Uncertainty principles compared for a quartic potential in three dimensions

(a) A particle in three dimensions has H = −∇² + V with V = r⁴ + r³/4 + 9r (ħ²/2m = 1). E₀ is its lowest energy. Find which inequalities for the kinetic energy T bound E₀, and how well.
(b) E₀ is its lowest energy with angular momentum ℓ = 1. The rest is as in (a).
(c) E₀ is its lowest energy with angular momentum ℓ = 3. The rest is as in (a).

Bounds are rounded outwards (lower ones down, upper ones up). Gaps and percentages come from the rounded numbers as printed.

(a) The ground state has no node, so work among radial states. Here ∇²ψ = ψ″ + 2ψ′/r, with weight r².

The radial field r^q has divergence (q + 2)r^(q − 1), so Cauchy–Schwarz gives 4T⟨r^(2q)⟩ ≥ (q + 2)²⟨r^(q − 1)⟩². The power means ⟨r^k⟩^(1/k) grow with k.

Hardy, q = −1. T ≥ (1/4)⟨1/r²⟩, so H ≥ U = r⁴ + r³/4 + 9r + 1/(4r²), and
  r²(U − 41/8) = r⁶ + r⁵/4 + 9r³ − 41r²/8 + 1/4 = (r − 3/8)²(r⁴ + r³ + 39r²/64 + 2385r/256 + 7277/4096) + 183r/8192 + 43/262144 ≥ 0
gives E₀ ≥ 41/8 = 5.125.

Coulomb, q = 0. With s = 1/⟨1/r⟩, T ≥ 1/s², while ⟨r⁴⟩ ≥ s⁴, ⟨r³⟩ ≥ s³ and ⟨r⟩ ≥ s. So ⟨H⟩ ≥ F = s⁴ + s³/4 + 9s + 1/s², and
  s²(F − 25/3) = s⁶ + s⁵/4 + 9s³ − 25s²/3 + 1 = (s − 7/12)²(s⁴ + 17s³/12 + 21s²/16 + 17365s/1728 + 144/49) + 5417s²/1016064 + 15773s/1741824 ≥ 0
gives E₀ ≥ 25/3 > 8.333.

Intermediate, q = 1/2. With s = ⟨r⟩, ⟨1/√r⟩² ≥ 1/s and T ≥ 25/(16s²), while ⟨r⁴⟩ ≥ s⁴, ⟨r³⟩ ≥ s³ and ⟨r⟩ = s. So ⟨H⟩ ≥ F = s⁴ + s³/4 + 9s + 25/(16s²), and
  s²(F − 88/9) = s⁶ + s⁵/4 + 9s³ − 88s²/9 + 25/16 = (s − 2/3)²(s⁴ + 19s³/12 + 5s²/3 + 284s/27 + 284/81) + 49/11664 ≥ 0
gives E₀ ≥ 88/9 > 9.777.

Heisenberg, q = 1. With s = √⟨r²⟩, T ≥ 9/(4s²). But ⟨r⟩ ≤ s points the wrong way for 9r, so the minimum of s⁴ + s³/4 + 9s + 9/(4s²), about 11.17, is not shown to be a bound. Numerically it lies above E₀.

Upper bound. The mean energy of any trial state is at least E₀. The state ψ = e^(−a²r²/2) has ⟨rⁿ⁺²⟩/⟨rⁿ⟩ = (n + 3)/(2a²) and ⟨r⟩ = 2/(√π·a), and kinetic energy 3a²/2. So ⟨H⟩ = 3a²/2 + 15/(4a⁴) + 1/(√π·a³) + 18/(√π·a), which has a minimum near a = 1.67, and a = 5/3 gives E₀ ≤ 25/6 + 243/500 + 27/(125√π) + 54/(5√π) < 10.868.

So 9.777 ≤ E₀ ≤ 10.868, a gap of 10% of the zero-point energy. Numerically (uncertified) E₀ ≈ 10.8636. On the same scale the lower bounds 5.125, 8.333 and 9.777 miss it by 53%, 23% and 10%, and the upper by 0.041%.

(b) Writing ψ = rYf(r), with Y a spherical harmonic, makes f a radial function in 5 dimensions, with ∇²f = f″ + 4f′/r and weight r⁴.

The radial field r^q has divergence (q + 4)r^(q − 1), so Cauchy–Schwarz gives 4T⟨r^(2q)⟩ ≥ (q + 4)²⟨r^(q − 1)⟩².

Hardy, q = −1. T ≥ (9/4)⟨1/r²⟩, so H ≥ U = r⁴ + r³/4 + 9r + 9/(4r²), and
  r²(U − 11) = r⁶ + r⁵/4 + 9r³ − 11r² + 9/4 = (r − 3/4)²(r⁴ + 7r³/4 + 16r²/9 + 32r/3 + 4) + 41r⁴/144 + r³/64 ≥ 0
gives E₀ ≥ 11.

Coulomb, q = 0. With s = 1/⟨1/r⟩, T ≥ 4/s², while ⟨r⁴⟩ ≥ s⁴, ⟨r³⟩ ≥ s³ and ⟨r⟩ ≥ s. So ⟨H⟩ ≥ F = s⁴ + s³/4 + 9s + 4/s², and
  s²(F − 41/3) = s⁶ + s⁵/4 + 9s³ − 41s²/3 + 4 = (s − 7/8)²(s⁴ + 2s³ + 18880s²/7203 + 4096s/343 + 256/49) + 52205s⁴/460992 + 3755s³/32928 ≥ 0
gives E₀ ≥ 41/3 > 13.6666.

Intermediate, q = 1/2. With s = ⟨r⟩, ⟨1/√r⟩² ≥ 1/s and T ≥ 81/(16s²), while ⟨r⁴⟩ ≥ s⁴, ⟨r³⟩ ≥ s³ and ⟨r⟩ = s. So ⟨H⟩ ≥ F = s⁴ + s³/4 + 9s + 81/(16s²), and
  s²(F − 7667/512) = s⁶ + s⁵/4 + 9s³ − 7667s²/512 + 81/16 = (s − 11/12)²(s⁴ + 25s³/12 + 143s²/48 + 21965s/1728 + 241615/41472) + 997673/5971968 ≥ 0
gives E₀ ≥ 7667/512 > 14.9746.

Heisenberg, q = 1. With s = √⟨r²⟩, T ≥ 25/(4s²). But ⟨r⟩ ≤ s points the wrong way for 9r, so the minimum of s⁴ + s³/4 + 9s + 25/(4s²), about 16.48, is not shown to be a bound.

Upper bound. The state f = e^(−a²r²/2) has ⟨rⁿ⁺²⟩/⟨rⁿ⟩ = (n + 5)/(2a²) and ⟨r⟩ = 8/(3√π·a), and kinetic energy 5a²/2. So ⟨H⟩ = 5a²/2 + 35/(4a⁴) + 2/(√π·a³) + 24/(√π·a), which has a minimum near a = 1.65, and a = 5/3 gives E₀ ≤ 125/18 + 567/500 + 54/(125√π) + 72/(5√π) < 16.4466.

So 14.9746 ≤ E₀ ≤ 16.4466, a gap of 9.0% of the height above the bottom of the well. Numerically (uncertified) E₀ ≈ 16.44234. On the same scale the lower bounds 11.0000, 13.6666 and 14.9746 miss it by 33%, 17% and 8.9%, and the upper by 0.026%.

(c) Writing ψ = r³Yf(r), with Y a spherical harmonic, makes f a radial function in 9 dimensions, with ∇²f = f″ + 8f′/r and weight r⁸.

The radial field r^q has divergence (q + 8)r^(q − 1), so Cauchy–Schwarz gives 4T⟨r^(2q)⟩ ≥ (q + 8)²⟨r^(q − 1)⟩².

Hardy, q = −1. T ≥ (49/4)⟨1/r²⟩, so H ≥ U = r⁴ + r³/4 + 9r + 49/(4r²), and
  r²(U − 173/8) = r⁶ + r⁵/4 + 9r³ − 173r²/8 + 49/4 = (r − 9/8)²(r⁴ + 5r³/2 + 279r²/64 + 4005r/256 + 237/4096) + 8(r − 10071/8192)² + 721103/8388608 ≥ 0
gives E₀ ≥ 173/8 = 21.625.

Coulomb, q = 0. With s = 1/⟨1/r⟩, T ≥ 16/s², while ⟨r⁴⟩ ≥ s⁴, ⟨r³⟩ ≥ s³ and ⟨r⟩ ≥ s. So ⟨H⟩ ≥ F = s⁴ + s³/4 + 9s + 16/s², and
  s²(F − 24) = s⁶ + s⁵/4 + 9s³ − 24s² + 16 = (s − 6/5)²(s⁴ + 53s³/20 + 123s²/25 + 2124s/125 + 1087/125) + (s − 9/5)² + 6s/3125 + 743/3125 ≥ 0
gives E₀ ≥ 24.

Intermediate, q = 1/2. With s = ⟨r⟩, ⟨1/√r⟩² ≥ 1/s and T ≥ 289/(16s²), while ⟨r⁴⟩ ≥ s⁴, ⟨r³⟩ ≥ s³ and ⟨r⟩ = s. So ⟨H⟩ ≥ F = s⁴ + s³/4 + 9s + 289/(16s²), and
  s²(F − 51/2) = s⁶ + s⁵/4 + 9s³ − 51s²/2 + 289/16 = (s − 5/4)²(s⁴ + 11s³/4 + 85s²/16 + 1151s/64 + 2849/256) + (1/32)(s − 285/64)² + 7063/131072 ≥ 0
gives E₀ ≥ 51/2 = 25.5.

Heisenberg, q = 1. With s = √⟨r²⟩, T ≥ 81/(4s²). But ⟨r⟩ ≤ s points the wrong way for 9r, so the minimum of s⁴ + s³/4 + 9s + 81/(4s²), about 27.08, is not shown to be a bound.

Upper bound. The state f = e^(−a²r²/2) has ⟨rⁿ⁺²⟩/⟨rⁿ⟩ = (n + 9)/(2a²) and ⟨r⟩ = 128/(35√π·a), and kinetic energy 9a²/2. So ⟨H⟩ = 9a²/2 + 99/(4a⁴) + 32/(7√π·a³) + 1152/(35√π·a), which has a minimum near a = 1.68, and a = 5/3 gives E₀ ≤ 25/2 + 8019/2500 + 864/(875√π) + 3456/(175√π) < 27.407.

So 25.500 ≤ E₀ ≤ 27.407, a gap of 7.0% of the height above the bottom of the well. Numerically (uncertified) E₀ ≈ 27.3923. On the same scale the lower bounds 21.625, 24.000 and 25.500 miss it by 21%, 12% and 6.9%, and the upper by 0.054%.